Five electrons on a sphere around a monopole

Five electrons move on a continuous sphere of radius R = 0.3 bohr, pierced evenly by one flux quantum (all Landau levels, no Zeeman term). In units of R and ħ²/mR², and with kinetic momenta π, H = Σ½πᵢ² + ΣV over ten pairs, with V = 0.3/r along the chord r. E is the lowest level with S = 1/2, L = 3/2.

Bounds are rounded outwards (lower ones down, upper ones up); a tiny safety margin can shift even round values. Gaps come from the printed numbers.

Shells l = 1/2, 3/2, 5/2, 7/2, … have energies 0.25, 1.75, 4.25, 7.75, … This symmetry first occurs in the configuration (1/2)⁴(3/2), and has 1, 2, 5, 4, 4, 13, 1, … multiplets at kinetic energies 2.75, 4.25, 5.75, 6.75, 7.25, 8.25, 8.75, … So r ≤ 2 gives E ≥ 2.75 + 10 × 0.15 = 4.25.

In Legendre polynomials 1/r = ΣPₖ and r = 4/3 − (4/5)P₁ − (4/21)P₂ − (4/45)P₃ − … By exchange symmetry and angular momentum J, that state and the first of some other symmetries have these numbers of pairs.
pair | J | ⟨1/r⟩ = ⟨P₀⟩ + ⟨P₁⟩ + … | ⟨r⟩ | S = 1/2, L = 3/2 | S = 3/2, L = 3/2 | S = 3/2, L = 1/2 | S = 3/2, L = 5/2
(1/2)², antisymmetric | 0 | 1 − 1/3 = 2/3 | 8/5 | 3 | 3/2 | 3/2 | 3/2
(1/2)², symmetric | 1 | 1 + 1/9 = 10/9 | 56/45 | 3 | 3/2 | 3/2 | 3/2
(1/2)(3/2), antisymmetric | 1 | 1 + 0 − 1/5 = 4/5 | 48/35 | 9/8 | 9/4 | 15/8 | 13/8
(1/2)(3/2), antisymmetric | 2 | 1 − 4/15 − 1/25 = 52/75 | 272/175 | 15/8 | 11/4 | 25/8 | 27/8
(1/2)(3/2), symmetric | 1 | 1 − 2/9 + 1/5 = 44/45 | 464/315 | 3/8 | 3/4 | 3/8 | 1/8
(1/2)(3/2), symmetric | 2 | 1 + 2/5 + 1/25 = 36/25 | 176/175 | 5/8 | 1/4 | 5/8 | 7/8
(3/2)², antisymmetric | 0 | 1 − 1/15 + 1/5 − 9/35 = 92/105 | 48/35 | 0 | 0 | 1 | 0
(3/2)², antisymmetric | 2 | 1 − 1/75 − 3/25 − 9/175 = 428/525 | 48/35 | 0 | 1 | 0 | 1
For S = 1/2, L = 3/2, first order is 2.75 + 0.3 × (2.0000 + 3.3333 + 0.9000 + 1.3000 + 0.3667 + 0.9000), so E ≤ 5.391. Bazley's V ≥ Π(ΠV⁻¹Π)⁻¹Π, with Π projecting on this configuration, puts 1/⟨r⟩ for ⟨1/r⟩, giving 2.75 + 0.3 × (1.8750 + 2.4107 + 0.8203 + 1.2063 + 0.2546 + 0.6214) ≈ 4.906, but the untouched levels start at 4.25, so only that much is proved.

Projecting V + c on all products under a kinetic cut leaves the others above cut − 10c. For example 1/(V + 1) ≈ 0.792 − 0.132P₁ − 0.0940P₂ − 0.0711P₃ − … Against Rayleigh–Ritz there, relative to the Coulomb shift 2.60:
cut | multiplets | c | lower | upper | gap | time
5.75 | 3 | 0 | 4.991 | 5.387 | 15% | 30 ms
8.25 | 16 | 0.2 | 5.169 | 5.361 | 7.4% | 90 ms
10.75 | 50 | 0.5 | 5.218 | 5.354 | 5.2% | 0.26 s
13.25 | 114 | 0.7 | 5.247 | 5.348 | 3.9% | 0.75 s
16.25 | 256 | 1 | 5.261 | 5.346 | 3.3% | 2.7 s
At the last cut c = 0 would give 5.212. Altogether 5.261 ≤ E ≤ 5.346. In the trial state's main configurations, the projected (and trial) state has weight 0.993 (0.989) in (1/2)⁴(3/2), 0.003 (0.005) in (1/2)²(3/2)³, 0.001 (0.002) in (1/2)³(3/2)² and 0.001 (0.002) in (1/2)³(3/2)(5/2), and its pairs average P₁ ≈ −0.115 (−0.117), P₂ ≈ −0.027 (−0.030) and P₃ ≈ −0.001 (−0.002).

The same method encloses those other symmetries' lowest levels.
symmetry | first in | first order | lowest level | against E
S = 3/2, L = 3/2 | (1/2)³(3/2)² | 4.25 + 0.3 × (1.0000 + 1.6667 + 1.8000 + 1.9067 + 0.7333 + 0.3600 + 0.8152) ≈ 6.735 | [6.643, 6.703] | 1.297 to 1.442 above
S = 3/2, L = 1/2 | (1/2)³(3/2)² | 4.25 + 0.3 × (1.0000 + 1.6667 + 1.5000 + 2.1667 + 0.3667 + 0.9000 + 0.8762) ≈ 6.793 | [6.688, 6.757] | 1.342 to 1.496 above
S = 3/2, L = 5/2 | (1/2)³(3/2)² | 4.25 + 0.3 × (1.0000 + 1.6667 + 1.3000 + 2.3400 + 0.1222 + 1.2600 + 0.8152) ≈ 6.801 | [6.698, 6.764] | 1.352 to 1.503 above